The mean square radius and mean inverse radius of the relative motion of two trapped electrons, for l = 0

One particle moves in the 3D continuum with H = −½∇² + V, where V = 1/(4r) + r²/2. Its lowest state with angular momentum l = 0 is ψ, with energy E₀. Enclose the mean square radius ⟨r²⟩ and the mean inverse radius ⟨1/r⟩, using trial functions that are exp(−κr) times a polynomial of n terms. Bounds are rounded outwards. Widths are taken from the printed bounds; other table entries, intermediate steps and diagnostics use unrounded values.

The bound τ is rounded up, except where it multiplies another number. The table's energies E are rounded up too.

Dropping the repulsion leaves an oscillator, so the second l = 0 level is at least β = 7/2.

Take the radial trial function φ = (1 + 3r)g, with g = exp(−2r). Averages over the density g²r² are [rᵏ] = (k + 2)!/(2×4ᵏ). Hφ = hg, with h = −3/(4r) + 43/4 − 6r + r²/2 + 3r³/2. The squared norm is 1 + 9/2 + 27/4 = 49/4, while [(1 + 3r)h] = −3/2 + 17/2 + 315/16 − 105/8 + 45/16 + 405/64 = 1453/64 ≈ 22.7031 and [h²] = 6053/128 ≈ 47.2891. So E ≈ 1.8533, which before rounding leaves the variance σ² ≈ 0.42555. By Temple and Eckart, φ's angle to ψ has tan θ ≤ τ = σ/(β − E) = 0.65234/1.6467 ≈ 0.3962.

A small angle alone does not bound an unbounded A. But expanding ⟨ψ|A|φ⟩ about either state shows that their means differ by at most τ(Δ + Δ_ψ), where Δ and Δ_ψ are the standard deviations of A in φ and ψ. For A = r², φ has ⟨A⟩ = 87/56 ≈ 1.554 and ⟨A²⟩ = 1935/392, so Δ = 1.588. The gap limits ψ's spread: Aψ's excited part has the energy ½⟨A′²⟩, so Δ_ψ² ≤ ⟨A′²⟩/(2(β − E)) = 1.215⟨r²⟩. The unknown X = ⟨r²⟩ then obeys X ≤ 2.183 + 0.4366√X, so X ≤ 2.931. From below, A ≥ 0 is enough (Weinhold): ⟨A⟩ ≥ ⟨ψ|A|φ⟩²/1.554 ≥ (1.554 − 0.3962×1.588)²/(1.554(1 + τ²)) ≈ 0.4753.

For A = 1/r, φ has ⟨A⟩ = 59/49 ≈ 1.204 and ⟨A²⟩ = 116/49, so Δ = 0.9579. As V ≥ 0, the kinetic energy obeys T ≤ H, and Hardy's 1/r² ≤ 8T gives Δ_ψ² ≤ 14.83 − ⟨A⟩² ≤ 3.820², with the lower bound found next. So ⟨A⟩ ≤ 1.204 + 0.3962×(0.9579 + 3.820) ≈ 3.10. From below, A ≥ 0 is enough (Weinhold): ⟨A⟩ ≥ ⟨ψ|A|φ⟩²/1.204 ≥ (1.204 − 0.3962×0.9579)²/(1.204(1 + τ²)) ≈ 0.4881.

Each row takes the round κ with the least τ, in a range set by a numerical estimate of ⟨r⟩, with round coefficients up to n = 2 and Ritz vectors beyond, all evaluated in exact rationals. The times leave out the search:
n | κ | ms | E | σ | τ | ⟨r²⟩ in φ | in ψ | ⟨1/r⟩ in φ | in ψ
1 | 6/5 | 0.3 | 2.06167 | 1.69 | 1.18 | 2.083 | [0.00, 9.29] | 1.200 | [0.00, 7.37]
2 | 2 | 0.5 | 1.85332 | 0.652 | 0.397 | 1.554 | [0.47, 2.94] | 1.204 | [0.48, 3.10]
3 | 5/2 | 1 | 1.79254 | 0.330 | 0.194 | 1.746 | [1.14, 2.38] | 1.057 | [0.75, 1.93]
4 | 2 | 2 | 1.77981 | 0.262 | 0.153 | 1.683 | [1.24, 2.14] | 1.057 | [0.81, 1.74]
6 | 3 | 3 | 1.77322 | 0.0753 | 0.0436 | 1.644 | [1.52, 1.77] | 1.056 | [0.98, 1.25]
8 | 4 | 3 | 1.77286 | 0.0121 | 0.00699 | 1.641 | [1.622, 1.660] | 1.056 | [1.045, 1.087]
12 | 4 | 7 | 1.77284 | 0.000691 | 0.000400 | 1.6408 | [1.6397, 1.6419] | 1.0562 | [1.0555, 1.0580]

The last intervals are 0.13% and 0.24% of their middles wide. Finite differences (uncertified) give ⟨r²⟩ = 1.641 and ⟨1/r⟩ = 1.056, and the rest of the spectrum from 3.73, so β keeps 88% of the gap. The worked φ's true tan θ is 0.14, against 0.40. For ⟨r²⟩, the true Δ_ψ is 1.29, against the last row's bound of 1.38.